A Delsarte–Yudin test of the axes through the roots of E₈ as a ground state of 1/(r² + 1) on ℝP⁷

N = 120 undirected axes in ℝ⁸ act as classical particles. Two at an angle θ have the distance r = sin θ. The energy E sums 1/(r² + 1) over all 7140 pairs, and E₀ is its minimum. The candidate is the axes through the roots of E₈, normalized.

The bounds from lower degrees are rounded down.

The Coxeter number is 30, so there are 8 × 30 roots. Each has its negative, 2 × 30 − 4 = 56 roots at 60°, as many at 120°, and the rest at 90°. Opposite points share an axis, so the counts at ± each inner product are added and halved.

With t = cos²θ, a pair has f(t) = 1/(2 − t). The zonal polynomials of ℝP⁷ are P₁ = (8t − 1)/7, P₂ = (40t² − 20t + 1)/21, P₃ = (896t³ − 840t² + 180t − 5)/231, P₄ = (3840t⁴ − 5376t³ + 2240t² − 280t + 5)/429, … Decimals are calculated from unrounded values, and then rounded.
t | partners n | f | P₁ | P₂ | P₃ | P₄
0 | 63 | 1/2 | −1/7 | 1/21 | −5/231 | 5/429
1/4 | 56 | 4/7 | 1/7 | −1/14 | 1/154 | 2/143
So E/N = ½ Σ n f = 127/4. The candidate's structure factors S_k = 1 + Σ n P_k are S₁ = 0, S₂ = 0, S₃ = 0, S₄ = 360/143, so it's a 3-design. Any configuration's S_k are sums of squares, and for h = Σ c_k P_k,
2E/N = 120c₀ − h(1) + Σ n (f − h) + Σ_(k≥1) c_k S_k.
A bound needs h ≤ f and c₁, c₂, … ≥ 0.

Equality needs h to touch f at each of the candidate's values of t, tangentially except at 0. That takes degree 2, which the design's strength covers. The divided differences of f at 0, 1/4, 1/4 are
order 0: 1/2, 4/7, 4/7
order 1: 2/7, 16/49
order 2: 8/49
Newton's products expand as
t = 1/8 + (7/8) P₁
t(t − 1/4) = 1/160 + (7/32) P₁ + (21/40) P₂
So h = 263/490 + (2/7) P₁ + (3/35) P₂. The slack f − h = (8/49)t(t − 1/4)²/(2 − t) is nonnegative on [0, 1).

Hence E₀/N ≥ (120c₀ − h(1))/2 = (120 × 263/490 − 89/98)/2. Both slack sums vanish exactly on the candidate, so it is a ground state, and E₀/N = 31.750000 exactly. Newton's products have no negative coefficient on P₁, P₂, …, so the proof works for every f with nonnegative derivatives: the candidate is universally optimal in Cohn and Kumar's sense.

Lower degrees give 31.60 (degree 1, contacts at 0.118).